How a potential on C2 polarizes the rest of OHCHCHBH₂

C₂H₅BO is the planar all-trans zigzag OH–CH–CH–BH₂, numbered 1 to 4 in that order. Its chain bonds lie in the yz plane at ±30° to +y, with the even atoms towards +z, and all its angles are 120°, with the zigzag continued by the H on O1. It has O1–C2 = 1.33, C2–C3 = 1.36, C3–B4 = 1.52, O–H = 0.97, C–H = 1.09 and B–H = 1.19 Å. Ĥ is the Coulomb Hamiltonian of 4 π electrons (26 more are frozen) in 4 orbitals: π₁² π₂² of Hartree–Fock (RHF) in cc-pVDZ, and the 2 virtual π combinations closest to the STO-3G space. Its rounded integrals define a finite-basis problem, not the continuum one. Energies are in Eh, with totals counted from E(RHF) = −178.169 Eh. The Fock levels are π₁ −0.596 (78% on O1), π₂ −0.349 (53% on C3), π₃ 0.182 (53% on B4) and π₄ 0.379 (40% on C3). Percentages are uncertified weights of orbitals on atoms and, below, of vectors in excitations i → a of the RHF determinant (only the largest are listed).

ψ is the lowest of 20 ¹A′ states (in Cs), with energy E₀. Let O_b be the number of π electrons on atom b, in Löwdin-orthogonalized projections of the valence STO-3G functions. Adding −εO_a to Ĥ, where a is C2, changes ⟨O_b⟩ by εR_b to first order. Bound R_b, first when b is B4. Bounds are rounded outwards. Widths are taken from the printed bounds; other table entries, intermediate steps and diagnostics use unrounded values.

As an exception, the self-response's ratio to the uncoupled one comes from the printed numbers. Its range is rounded outwards.

R_b = 2⟨f|K⁻¹|g⟩, where K = Ĥ − E₀, and f and g are the parts of O_aψ and O_bψ orthogonal to ψ. An untimed diagonalization, then verified, supplies ψ and the gap in K ⪰ Δ for each symmetry in which f has a part:
symmetry | states | lowest state | Δ | f consists of | ‖f‖ | ‖g‖ | ⟨f, g⟩
¹A′ | 19 | 91% π₂ → π₃ | 0.310 | 32% π₁ → π₃ and 31% π₂ → π₃ | 0.6043 | 0.3965 | −0.0384

For any x and y, with residuals r = f − Kx and s = g − Ky, J = ⟨f, y⟩ + ⟨x, s⟩ is off by ⟨r|K⁻¹|s⟩. As ‖2K⁻¹ − 1/Δ‖ ≤ 1/Δ, R_b lies in 2J + (⟨r, s⟩ ± ‖r‖‖s‖)/Δ (Barnsley–Robinson). With x = y = 0 this is (−0.03838 ± 0.6043×0.3965)/0.310 ≈ [−0.90, 0.65]. Taking x = f/ω, with f's mean excitation energy ω = 0.511, and y likewise, gives −0.3377 + (−0.004321 ± 0.1657×0.1072)/0.310 ≈ [−0.41, −0.29]. Later rows make J stationary in larger spaces: the span of O_cψ over all atoms c, or excitations of the determinant. Widths are relative to the uncertified R_b = −0.374.
x and y | dimension | ms | 2J | centre shift | ± | R_b | relative width | R_a
x = y = 0 | 0 | 0.7 | 0 | −0.124 | 0.773 | [−0.90, 0.65] | 414% | [0.00, 2.36]
x ∝ f, y ∝ g | 1 | 0.7 | −0.338 | −0.014 | 0.057 | [−0.41, −0.29] | 32% | [1.42, 1.61]
span of all O_cψ | 3 | 1 | −0.3694 | −0.0071 | 0.0236 | [−0.401, −0.352] | 13% | [1.513, 1.598]
singles | 4 | 0.8 | −0.309 | −0.092 | 0.184 | [−0.59, −0.21] | 102% | [1.42, 1.75]
up to doubles | 14 | 0.9 | −0.3735 | −0.0014 | 0.0075 | [−0.383, −0.367] | 4.3% | [1.5497, 1.5559]
up to triples | 18 | 0.9 | −0.3740006 | −0.0000399 | 0.0000399 | [−0.374081, −0.374000] | 0.022% | [1.550846, 1.550850]

For all atoms, beside the uncertified sum over uncoupled RHF orbitals:
b | bonds from C2 | ⟨f, g⟩ | uncoupled | x ∝ f, y ∝ g | span of all O_cψ | up to triples | first of all the trial spaces to fix the sign
C2 | 0 | 0.3652 | 1.431 | [1.42, 1.61] | [1.513, 1.598] | [1.550846, 1.550850] | x ∝ f, y ∝ g
O1 | 1 | −0.0799 | −0.117 | [−0.233, −0.144] | [−0.187, −0.144] | [−0.162717, −0.162643] | x ∝ f, y ∝ g
C3 | 1 | −0.2468 | −1.026 | [−1.07, −0.93] | [−1.052, −0.976] | [−1.014130, −1.014125] | x ∝ f, y ∝ g
B4 | 2 | −0.0384 | −0.287 | [−0.41, −0.29] | [−0.401, −0.352] | [−0.374081, −0.374000] | x ∝ f, y ∝ g

Alternation of the sign with the number of bonds provably fails at B4. By the best bounds on R_a, the self-response is 1.08 to 1.09 times the uncoupled one.